20 free fermions in a polyomino of 13 squares

· · · A · ·
· · · B · ·
· · C D E F
G · H I · ·
J K L M · ·

A to M are unit squares. Spinless fermions fill the lowest 20 levels λₙ of the continuum −∇² in their union, which has hard walls. Bound each level and the total energy. Which level is sin πx sin πy?

Bounds are rounded outwards (lower ones down, upper ones up). Gaps and percentages come from the printed bounds.

With area 13, the Li–Yau bound on the sum is 2π×20²/13 ≥ 193.3. Cutting the region into rectangles, and freeing each side that isn't entirely wall, lowers every level. A rectangle's levels are π² times the sum of (half-waves/length)² along x and y:

piece | size | hard on | levels/π²
AB | 1×2 | left, right, top | 1 + (1/4)² = 17/16; 1 + (3/4)² = 25/16; too high: 1 + (5/4)² = 41/16
CDHI | 2×2 | left | (1/4)² + 0 = 1/16; (1/4)² + (1/2)² = 5/16; (3/4)² + 0 = 9/16; (3/4)² + (1/2)² = 13/16; (1/4)² + 1 = 17/16; (3/4)² + 1 = 25/16; (5/4)² + 0 = 25/16; (5/4)² + (1/2)² = 29/16; (1/4)² + (3/2)² = 37/16; too high: (5/4)² + 1 = 41/16
EF | 2×1 | right, bottom, top | (1/4)² + 1 = 17/16; (3/4)² + 1 = 25/16; too high: (5/4)² + 1 = 41/16
G | 1×1 | left, right, top | 1 + (1/2)² = 5/4; too high: 1 + (3/2)² = 13/4
JKLM | 4×1 | left, right, bottom | (1/4)² + (1/2)² = 5/16; (1/2)² + (1/2)² = 1/2; (3/4)² + (1/2)² = 13/16; 1 + (1/2)² = 5/4; (5/4)² + (1/2)² = 29/16; (1/4)² + (3/2)² = 37/16; too high: (1/2)² + (3/2)² = 5/2

Hard partitions raise every level:

piece | size | levels/π²
AB | 1×2 | 1 + (1/2)² = 5/4; 1 + 1 = 2; 1 + (3/2)² = 13/4; too high: 2² + (1/2)² = 17/4
CDHILM | 2×3 | (1/2)² + (1/3)² = 13/36; (1/2)² + (2/3)² = 25/36; 1 + (1/3)² = 10/9; (1/2)² + 1 = 5/4; 1 + (2/3)² = 13/9; 1 + 1 = 2; (1/2)² + (4/3)² = 73/36; (3/2)² + (1/3)² = 85/36; (3/2)² + (2/3)² = 97/36; 1 + (4/3)² = 25/9; (1/2)² + (5/3)² = 109/36; (3/2)² + 1 = 13/4; too high: 1 + (5/3)² = 34/9
EF, JK | 2×1 | (1/2)² + 1 = 5/4; 1 + 1 = 2; (3/2)² + 1 = 13/4; too high: (1/2)² + 2² = 17/4
G | 1×1 | 1 + 1 = 2; too high: 1 + 2² = 5

Crouzeix–Raviart levels μₙ on triangles of diameter at most h give 1/λₙ ≤ 1/μₙ + (0.1893h)² (Liu). This proves λ₂₅ ≥ 34.7, which lets the Lehmann–Goerisch method turn 24 piecewise polynomial Ritz functions into lower bounds. Level by level, there are four lower bounds and two upper ones:

n | ≥ cut | ≥ enclosing 6×5 box | ≥ Liu | ≥ Lehmann | ≤ Ritz | ≤ partitioned
1 | 0.61 | 0.66 | 3.27 | 3.3032 | 3.3033 | 3.57
2 | 3.08 | 1.49 | 5.78 | 5.8616 | 5.8617 | 6.86
3 | 3.08 | 1.85 | 8.83 | 8.9622 | 8.9624 | 10.97
4 | 4.93 | 2.67 | 9.22 | 9.3604 | 9.3605 | 12.34
5 | 5.55 | 2.86 | 10.15 | 10.3062 | 10.3063 | 12.34
6 | 8.01 | 3.82 | 11.38 | 11.5135 | 11.5137 | 12.34
7 | 8.01 | 4.04 | 12.03 | 12.1658 | 12.1659 | 12.34
8 | 10.48 | 4.64 | 12.63 | 12.8074 | 12.8075 | 14.26
9 | 10.48 | 4.78 | 13.70 | 13.8810 | 13.8812 | 19.74
10 | 10.48 | 5.96 | 15.37 | 15.6215 | 15.6217 | 19.74
11 | 12.33 | 6.02 | 16.22 | 16.5211 | 16.5213 | 19.74
12 | 12.33 | 6.59 | 17.51 | 17.8244 | 17.8246 | 19.74
13 | 15.42 | 7.24 | 19.35 | 19.7392 | 19.7393 | 19.74
14 | 15.42 | 7.41 | 19.45 | 19.8081 | 19.8085 | 20.02
15 | 15.42 | 7.93 | 21.30 | 21.7441 | 21.7450 | 23.31
16 | 15.42 | 8.43 | 22.45 | 23.0066 | 23.0074 | 26.60
17 | 17.88 | 8.78 | 23.26 | 23.8352 | 23.8363 | 27.42
18 | 17.88 | 10.14 | 25.13 | 25.7092 | 25.7111 | 29.89
19 | 22.82 | 10.26 | 27.44 | 28.1663 | 28.1709 | 32.08
20 | 22.82 | 10.40 | 27.83 | 28.5934 | 28.5989 | 32.08

Below, bracketing sums the cut and partitioned columns, and the finer Liu row and the last row sum theirs. The other rows are separate runs. Rows with a polynomial degree use Lehmann–Goerisch and Ritz, on meshes that are plain or graded towards the re-entrant corners. Liu's totals are compared with the last upper bound.

method | size | total ≥ | total ≤ | gap/upper | time
bracketing | 5 and 5 pieces | 232 | 376 | 38% | –
Liu, h = 0.50 | 288 edges | 252.2 | – | 23% | 50 ms
Liu, h = 0.13 | 4896 edges | 322.3 | – | 2.0% | 0.6 s
degree 2 | 81 functions | no bound, as Ritz value 24 is 43.91 | 369.5 | – | 6 ms
degree 3 | 199 functions | 298 | 333 | 11% | 20 ms
degree 3, graded | 709 functions | 315 | 331 | 4.8% | 90 ms
degree 5, graded | 3491 functions | 328.730 | 328.748 | 0.0055% | 0.4 s

The function sin πx sin πy vanishes on every grid line, so 2π² = 19.739… is an exact level. Only the enclosure of λ₁₃ contains it, so it is that level, and simple. It has 13 nodal domains, which is all that Courant's theorem allows.